Josephson array with an opposing second harmonic on the zigzag chain: moment bootstrap

On the infinite zigzag chain (short bonds join i to i + 1, and long bonds i to i + 2), each site has a phase θ and an integer charge n = −i∂/∂θ. A site has 2 short bonds and 2 long bonds. With θ_ij = θ_i − θ_j,
H = ½ Σ n_i² − ¼ Σ_short cos θ_ij + (1/8) Σ_short cos 2θ_ij − (1/8) Σ_long cos θ_ij + (1/16) Σ_long cos 2θ_ij.
Bound the ground-state energy per site, e.

Bounds and proved ranges are rounded outwards (lower ends down, upper ends up). Gaps come from the rounded bounds.

A first lower bound is an uncertainty relation. Let C + iS = ¼ Σ_short exp i(θ − θ_j) + (1/8) Σ_long exp i(θ − θ_j) around a site, so that C² + S² ≤ 9/16. For A = n − i(2/3)S, A†A ≥ 0 reads n² ≥ (2/3)C − (4/9)S². Bounding each cos 2θ_ij by ±1, a site's energy is at least ½n² − ½C − 3/16 ≥ (2/9)C² − (1/6)C − 5/16, so e ≥ −11/32.

Trial states give the upper bounds −0.0210 from a mean-field product with |⟨exp iθ⟩| = 0.54; −0.0345 from a product of clusters of 4 sites; −0.0355, −0.0482, −0.0491 and −0.0493 from matrix-product states of bond dimension 2, 4, 8 and 12.

The bootstrap works with the moments of a large periodic lattice's ground state, which stays a ground state when averaged over the space group, complex conjugation, the global phase and (θ, n) → (−θ, −n). Let 1 be a neighbour of site 0 across a short bond and 2 be a neighbour across a long bond, with a prime for another such neighbour, and average over the choices. Products are Weyl-ordered. Then
e = ½⟨n²⟩ − ¼⟨cos(θ₀ − θ₁)⟩ − (1/8)⟨cos(θ₀ − θ₂)⟩ + (1/8)⟨cos(2θ₀ − 2θ₁)⟩ + (1/16)⟨cos(2θ₀ − 2θ₂)⟩.
Minimizing this under constraints that the ground state obeys gives a lower bound. For any operators O, the matrix ⟨O†O′⟩ is positive (positivity), and ⟨[H, O]⟩ = 0 (stationarity). As no O can lower the energy, the matrix G(O, O′) = ½⟨O†[H, O′] + O′†[H, O]⟩ is positive too (stability). For example,
⟨[H, n₀ exp i(θ₀ − θ₁)]⟩ = −1/8 + (1/8)⟨cos(θ₀ − θ₁)⟩ − (1/8)⟨cos(θ₁ − θ₁′)⟩ − (1/8)⟨cos(θ₁ − θ₂)⟩ − ⟨n₀n₁ cos(θ₀ − θ₁)⟩ + ⟨n₀² cos(θ₀ − θ₁)⟩ + (1/8)⟨cos(2θ₀ − 2θ₁)⟩ − (1/8)⟨cos(3θ₀ − 3θ₁)⟩ + (1/8)⟨cos(θ₀ + θ₁ − 2θ₁′)⟩ + (1/8)⟨cos(θ₀ + θ₁ − 2θ₂)⟩ + (1/8)⟨cos(2θ₀ − θ₁ − θ₁′)⟩ + (1/8)⟨cos(2θ₀ − θ₁ − θ₂)⟩ − (1/8)⟨cos(3θ₀ − θ₁ − 2θ₁′)⟩ − (1/8)⟨cos(3θ₀ − θ₁ − 2θ₂)⟩ = 0
⟨[H, n₀ exp i(θ₀ − θ₂)]⟩ = −1/16 + (1/16)⟨cos(θ₀ − θ₂)⟩ − ¼⟨cos(θ₁ − θ₂)⟩ − (1/16)⟨cos(θ₂ − θ₂′)⟩ − ⟨n₀n₂ cos(θ₀ − θ₂)⟩ + ⟨n₀² cos(θ₀ − θ₂)⟩ + (1/16)⟨cos(2θ₀ − 2θ₂)⟩ − (1/16)⟨cos(3θ₀ − 3θ₂)⟩ + ¼⟨cos(θ₀ − 2θ₁ + θ₂)⟩ + (1/16)⟨cos(θ₀ + θ₂ − 2θ₂′)⟩ + ¼⟨cos(2θ₀ − θ₁ − θ₂)⟩ + (1/16)⟨cos(2θ₀ − θ₂ − θ₂′)⟩ − ¼⟨cos(3θ₀ − 2θ₁ − θ₂)⟩ − (1/16)⟨cos(3θ₀ − θ₂ − 2θ₂′)⟩ = 0
G(n, n) = ¼⟨cos(θ₀ − θ₁)⟩ + (1/8)⟨cos(θ₀ − θ₂)⟩ − ½⟨cos(2θ₀ − 2θ₁)⟩ − ¼⟨cos(2θ₀ − 2θ₂)⟩
G(exp(iθ), exp(iθ)) = 1/2
G(n exp(iθ), n exp(iθ)) = 1/8 + (3/2)⟨n²⟩ + ¼⟨cos(θ₀ − θ₁)⟩ + (1/8)⟨cos(θ₀ − θ₂)⟩ − ½⟨cos(2θ₀ − 2θ₁)⟩ − ¼⟨cos(2θ₀ − 2θ₂)⟩
G(exp(iθ), n exp(iθ)) = 1/4 + ⟨n²⟩

The first rung is positivity for the operators 1, n₀, and n_j and exp ±iθ_0j for the 4 neighbours j of site 0. Later rungs add stationarity and stability, which grow with the moments in use, and these groups of operators (not counting any that the first rung has):
phases (58 operators): exp iθ, exp 2iθ within seven steps
far (42 operators): n and exp iθ_ij on bonds with an end within two steps
two-step (20 operators): exp iθ_ik for two-step paths ijk that contain site 0
doubles (44 operators): exp 2iθ_ij on bonds at site 0, and exp ±i(θ_ji + θ_jk) for paths ijk that contain site 0
kicks (26 operators): exp iθ_i times 1, n_i, n_j or exp iθ_ij on the same bonds
currents (16 operators): n_i exp ±iθ_ij there
Each dual certificate is checked in interval arithmetic. Its residual is controlled by a priori bounds from ⟨n²⟩ ≤ 1.2, which holds because e is at most the energy of n = 0.

Each row keeps the earlier constraints. Where there was a choice, the first column shows the gap that each candidate would leave, and the best was taken. Gaps to −0.0493 are relative to the best trial state's gain over the state n = 0, which is 0.0493.
gap if added | added | moments | largest matrix | e ≥ | gap | seconds (other candidates excluded)
– | first rung | 15 | 14 | −0.2424 | 392% | 0.01
phases 319%, far 387%, two-step 381%, doubles 77%, kicks 71%, currents 81%, stationarity 392%, stability 392% | kicks | 50 | 26 | −0.0842 | 71% | 0.03
phases 62%, far 68%, two-step 65%, doubles 70%, currents 70%, stationarity 56%, stability 63% | stationarity | 50 | 26 | −0.0771 | 56% | 0.03
phases 50%, far 53%, two-step 52%, doubles 55%, currents 56%, stability 52% | phases | 146 | 50 | −0.0738 | 50% | 0.08
far 49%, two-step 49%, doubles 49%, currents 50%, stability 47% | stability | 850 | 50 | −0.0723 | 47% | 1
far 47%, two-step 47%, doubles 33%, currents 43% | doubles | 991 | 58 | −0.0657 | 33% | 2
far 30%, two-step 31%, currents 24% | currents | 1321 | 74 | −0.0613 | 24% | 3
far 20%, two-step 21% | far | 1742 | 116 | −0.0594 | 20% | 6
– | two-step | 1824 | 130 | −0.0587 | 19% | 8
The last rung has 129 stationarity equations. Its gap is 39% without doubles, 28% without currents, 26% without stability, 23% without stationarity, 21% without far, 20% without two-step and still 19% without phases or without kicks.

Some optimal moments of the first and last rungs follow. They are uncertified, and quantities at an optimum use their unrounded values. Extremizing a moment on the last rung, with the energy held below the best trial state's, proves a range for it. A dash marks a first-rung moment that isn't in e, or a range that wasn't calculated.
moment | first rung | last rung | proved range
⟨n²⟩ | 0.04 | 0.15 | 0.07 to 0.23
⟨cos(θ₀ − θ₁)⟩ | 0.29 | 0.38 | 0.25 to 0.45
⟨cos(θ₀ − θ₂)⟩ | 0.28 | 0.33 | 0.17 to 0.42
⟨n₀n₁⟩ | – | −0.044 | –
⟨cos(2θ₀ − 2θ₁)⟩ | −0.826 | 0.004 | –
At the last optimum, G(exp(iθ), n exp(iθ))² ≤ G(exp(iθ), exp(iθ)) G(n exp(iθ), n exp(iθ)) reads 0.403² ≤ 0.500 × 0.490. In all, −0.0587 ≤ e ≤ −0.0493. Fitted to the last rung's moments, the operator A ≈ n₀ − 0.25i Σ_short sin θ_0j − 0.17i Σ_long sin θ_0j + 0.092i Σ_short sin 2θ_0j + 0.045i Σ_long sin 2θ_0j has ⟨A†A⟩ = 0.0037 before rounding, against 0.15 for its first term alone, so its square is a nearly tight constraint.

With kicks, stationarity, phases, stability and doubles added, at other Josephson couplings:
factor | e ≥ | trial state's e | ⟨n²⟩
1/4 | −0.00314 | −0.00272 | 0.004 to 0.016
1/2 | −0.0144 | −0.0114 | 0.017 to 0.086
2 | −0.234 | −0.199 | 0.19 to 0.45
4 | −0.638 | −0.597 | 0.36 to 0.59